A donor in an oblate valley

The masses along x, y and z are 1, 1 and 0.5. In effective atomic units H = ½p_x² + ½p_y² + p_z² − 1/r. Enclose E, the third level with L_z = m = 1 and odd parity under z → −z, in the 3D continuum.

Bounds are rounded outwards (lower ones down, upper ones up). Gaps and percentages come from the printed numbers.

Lowering every inverse mass to 1 leaves a Coulomb level with n = 5, so E ≥ −1/(2·1·5²) ≥ −0.02000.

To prove E ≥ ε, show that H − ε has at most two negative eigenvalues. For a share t of the kinetic energy, write H − ε = [t(p² + λ²)/2 − 1/r] + W. The bracket is diagonal in the Sturmians, which are Coulomb functions with the common exponent λ and ⟨1/r⟩ = 1. Its entries are tλn − 1, with n = radial nodes + ℓ + 1, so only the first few are negative. W is a sum of squares ‖Xψ‖². Projecting each Xψ on a few Sturmians can only lower it, and leaves a finite matrix (Bazley–Fox).

Take t = 1, λ = 0.18 and ε = −0.01621, so that W = 0.5p_z² + 0.00001. Drop the last term, which is positive. Let c₁ to c₉ be ψ's coefficients on (nℓ) = 3d, 4d, 5d, 5g, 6d, 6g, 7d, 7g, 7i. The bracket is nonnegative on all others, and on these it gives
  −0.46c₁² − 0.28c₂² − 0.1c₃² − 0.1c₄² + 0.08c₅² + 0.08c₆² + 0.26c₇² + 0.26c₈² + 0.26c₉².
Projected on n ≤ 6, the term in p_z² adds
  0.1152(c₁ + (31√6/192)c₂ − 0.03410c₃ − 0.6960c₄ − (√14/56)c₅ − (5√35/112)c₆ − (√14/112)c₇ − 0.1032c₈)²
  + 0.1308(c₂ + 0.4656c₃ + (2√21/217)c₄ − (8√21/217)c₅ − 0.6678c₆ − (4√21/217)c₇ − 0.2610c₈)²
  + 0.1344(c₃ + (√6/27)c₄ + (5√6/36)c₅ + (√15/81)c₆ − (2√6/27)c₇ − 0.5607c₈)²
  + 0.1500(c₄ + (√10/30)c₆ − (2√55/165)c₈ − (√77/11)c₉)²
  + 0.09643(c₅ + (2√10/45)c₆ + (2/3)c₇ + (2√55/45)c₈)²
  + 0.05833(c₆ + (√22/11)c₈ + 0.2162c₉)²
  + 0.04500(c₇)²
  + 0.04500(c₈)²
  + 0.04500(c₉)².
The sum has the diagonal −0.345, −0.131, 0.0629, 0.107, 0.196, 0.209, 0.353, 0.380, 0.403. Eliminating c₉ down to c₁ gives the pivots 0.403, 0.379, 0.350, 0.202, 0.182, 0.065, 0.022, −0.275, −0.443. With only two negative pivots, E ≥ −0.01621.

Now every square is projected on n ≤ N + 1 and ℓ ≤ max ℓ + 1. The upper bound is Rayleigh–Ritz's on n ≤ N, with its own λ, and both are checked in interval arithmetic.
N | max ℓ | functions | λ | t | lower | upper | gap/binding | seconds, given λ
5 | 4 | 4 | 0.2 | 0.8 | −0.0161 | −0.0139 | 0.15 | 0.03
7 | 6 | 9 | 0.2 | 0.75 | −0.01514 | −0.01483 | 0.021 | 0.03
9 | 8 | 16 | 0.2 | 0.75 | −0.015029 | −0.014994 | 0.0023 | 0.04
12 | 11 | 30 | 0.25 | 0.48 | −0.0150083 | −0.01500558 | 1.8e-4 | 0.04
16 | 12 | 54 | 0.25 | 0.48 | −0.01500662 | −0.015006437 | 1.2e-5 | 0.05
22 | 14 | 98 | 0.3 | 0.33 | −0.0150064657 | −0.0150064591 | 4.4e-7 | 0.06
The binding energy obeys 0.0150064591 ≤ −E ≤ 0.0150064657, and relative gaps use its lower end. The earlier lower bounds fall short of the best upper one by 33% (heaviest mass) and 8.0% (the worked projection).

At N = 16 and ε = −0.01500662, W = 0.26(p_x² + p_y²) + 0.76p_z² + 0.00000662. Without the term in p_x² + p_y², the bound is −0.0227; without p_z², the bound is −0.029.

Keeping only the lowest angular momenta, at N = 16 and the same λ, with t searched afresh:
max ℓ | its weight in ψ at N = 22 (uncertified) | lower | upper
2 | 0.8005 | −0.0188 | −0.0139
4 | 0.1870 | −0.01527 | −0.01487
6 | 0.0120 | −0.0150125 | −0.0149985
8 | 4.2e-4 | −0.01500679 | −0.01500614
10 | 1.1e-5 | −0.01500663 | −0.015006428

The best Ritz function's moments (uncertified) are ⟨1/r⟩ ≈ 0.0300, ⟨x² + y²⟩ ≈ 1390, ⟨z²⟩ ≈ 830, ⟨p_x² + p_y²⟩ ≈ 0.0173 and ⟨p_z²⟩ ≈ 0.00635.

Other levels, bounded the same way:
sector | level | lower | upper | level − E ≥ | ≤
m = 0, even in z | 1 | −0.390903 | −0.390879 | −0.375897 | −0.375872
m = 0, odd in z | 1 | −0.080815 | −0.080808 | −0.065809 | −0.065801
m = 1, even in z | 1 | −0.107280 | −0.107279 | −0.092274 | −0.092272
m = 1, odd in z | 1 | −0.040325 | −0.040323 | −0.025319 | −0.025316

Varying the mass along z:
mass along z | binding at least | at most
0.15 | 0.008720 | 0.008721
0.35 | 0.012875 | 0.012876
0.5 | 0.015006 | 0.015007
0.7 | 0.017273 | 0.017274